Moment hierarchy for a compass-type model on the quartz net, K = (−1, −1)

Spins 1/2 with Pauli matrices σ = (X, Y, Z) sit on the infinite quartz net (a chiral four-coordinated net). Its 3D cell has three sites (A1, A2, B), and A2(−1,−1,0) is A2 shifted by (−1,−1,0) cells. Each cell's six bonds form two symmetry classes:
class 1, K₁ = −1: x-bonds A1–A2, A1–A2(−1,−1,0) (making chains)
class 2, K₂ = −1: y-bonds A1–B(0,0,1), A2–B(1,0,0); z-bonds A1–B(0,−1,1), A2–B (making sheets)
H = Σ K σᵞᵢσᵞⱼ counts each bond once. Here γ is the bond's own axis. Bound the ground-state energy per site, e.

Bounds and proved ranges are rounded outwards (lower ends down, upper ends up). Gaps and percentages come from the printed numbers.

Let k₁, k₂ be the means of ⟨σᵞσᵞ⟩ over each class. Then e = −(2/3)k₁ − (4/3)k₂. A symmetry that permutes the bonds' axes permutes X, Y and Z with them, by a rotation that includes time reversal if the permutation is odd. Squares give a first bound. Products are symmetrized, so that anticommuting strings cancel, and a string outside H is bounded by ±1.
Call A1 site 0 and A2, A2(−1,−1,0), B(0,0,1), B(0,−1,1) sites 1 to 4, with T₁ = X₀X₁+X₀X₂ and T₂ = Y₀Y₃+Z₀Z₄. For V = −1.7 + 0.5 T₁ + T₂,
  0 ≤ V² = 2.89 − 1.7 T₁ − 3.4 T₂ + 0.25 T₁² + T₁T₂ + T₂².
On average T₁ = 2k₁, T₂ = 2k₂, T₁² ≤ 4, T₁T₂ = 0 and T₂² = 2, so −3.4 k₁ − 6.8 k₂ ≥ −5.89.
Multiplying by 10/51 gives e ≥ −1.1550.

Any state bounds e from above. These repeat a unit along the given cell vectors, perhaps with commuting or disjoint gates on top, so that interval arithmetic can evaluate them on the infinite lattice.
optimized unit | repeated by | e ≤
three unentangled spins | (1,0,0) (0,1,0) (0,0,1) | −0.8333
three spins with 6 commuting gates exp(−iθSᶻSᶻ), one a bond, in local axes | (1,0,0) (0,1,0) (0,0,1) | −0.9486
one 15-site cluster | (2,1,1) (1,1,−1) (1,−1,0) | −0.9250
one 15-site cluster joined by three 4-site and one 3-site gate | (2,1,1) (1,1,−1) (1,−1,0) | −0.9712

The matrix ⟨P†Q⟩ over any list of operators is positive semidefinite in every state. A ground state averaged over symmetries keeps its energy, so entries can be equated under translations and 4 point operations, and many vanish or coincide by spin symmetries and time reversal. Optimizing over the remaining entries, or moments, is a semidefinite program, whose dual certificate is verified in interval arithmetic. Lists are centred on A1 and B, with 1 included, and reach is the sum of an operator's sites' distances from the centre, in bonds. For example, with A1, A2, B(0,0,1), B(0,−1,1) as sites 0 to 3, the matrix's real part includes
P \ Q | X₀ | X₁ | iY₀Z₃ | iZ₀Y₂
X₀ | 1 | k₁ | −k₂ | k₂
X₁ | k₁ | 1 | 0 | 0
iY₀Z₃ | −k₂ | 0 | 1 | 0
iZ₀Y₂ | k₂ | 0 | 0 | 1

rung | operators added (how many at each centre) | moments | e ≥ | relative gap to −0.9712 | uncertified k₁, k₂ | seconds
1 | X, Y, Z to reach 1 (15+15); H's own bond strings to reach 1 (4+4) | 4 | −1.1548 | 19% | 0.58, 0.58 | <0.1
2 | X, Y, Z to reach 5 (537+537); H's own bond strings to reach 7 (136+136) | 724 | −1.1548 | 19% | 0.58, 0.58 | 0.7
3 | other Pauli strings on bonds to reach 9 (2080+2080) | 760 | −1.0752 | 11% | 0.45, 0.58 | 0.8
4 | products of spins two steps apart to reach 4 (648+648) | 1292 | −1.0749 | 11% | 0.48, 0.57 | 2
5 | three-spin products to reach 3 (486+486) | 1337 | −1.0321 | 6.3% | 0.54, 0.50 | 3
6 | products of spins two steps apart to reach 8 (4896+4896); three-spin products to reach 8 (2916+2916) | 4087 | −1.0300 | 6.1% | 0.55, 0.50 | 49
Three-spin products live on connected triples.

Starting from rung 5's −1.0321, each group of operators is either dropped or extended by one shell, and the extensions' gains were used to choose rung 6:
operators | e ≥ if dropped | next reach (how many) | moments | e ≥ if extended
X, Y, Z | −1.0415 | not run | – | –
H's own bond strings | −1.0330 | 9 (260+260) | 2309 | −1.0319
other Pauli strings on bonds | −1.0422 | not run | – | –
products of spins two steps apart | −1.0402 | 6 (2214+2214) | 1796 | −1.0309
three-spin products | −1.0749 | 5 (810+810) | 1544 | −1.0319
Dropping three-spin products costs most, 0.0428 or 70% of that rung's gap. Of the extensions that were run, that of products of spins two steps apart gains most, 0.0012 or 2.0% of that rung's gap.

Rung 6 raises the −1.1550 worked out above to −1.0300, with a separate certificate that isn't printed. So −1.0300 ≤ e ≤ −0.9712, which is 0.1379 to 0.1967 below the unentangled state's −0.8333. Diagonalizing 12 sites with periods (1,1,1) (1,1,−1) (1,−1,0) gives an uncertified −1.0057. Minimizing and maximizing a mean under rung 5 and e ≤ −0.9712 bounds it too.
symmetry-averaged mean | rung 6, uncertified | best trial state | proved range
k₁ | 0.547 | 0.638 | 0.259 to 0.812
k₂ | 0.499 | 0.409 | 0.322 to 0.599

At other values of K₂, rung 5 and a state with commuting gates, its repeating unit and angles chosen afresh for each row, give these bounds, beside the rung's uncertified means:
K₂ | e ≥ | e ≤ | relative gap | k₁ | k₂
−1.75 | −1.5816 | −1.4349 | 10% | 0.36 | 0.58
−1.5 | −1.3917 | −1.2527 | 11% | 0.40 | 0.56
−1.25 | −1.2072 | −1.0862 | 11% | 0.45 | 0.54
−0.75 | −0.8773 | −0.8345 | 5.1% | 0.69 | 0.42
−0.5 | −0.7573 | −0.7454 | 1.6% | 0.85 | 0.29
0 | −0.6667 | −0.6666 | 0.015% | 1.00 | 0.00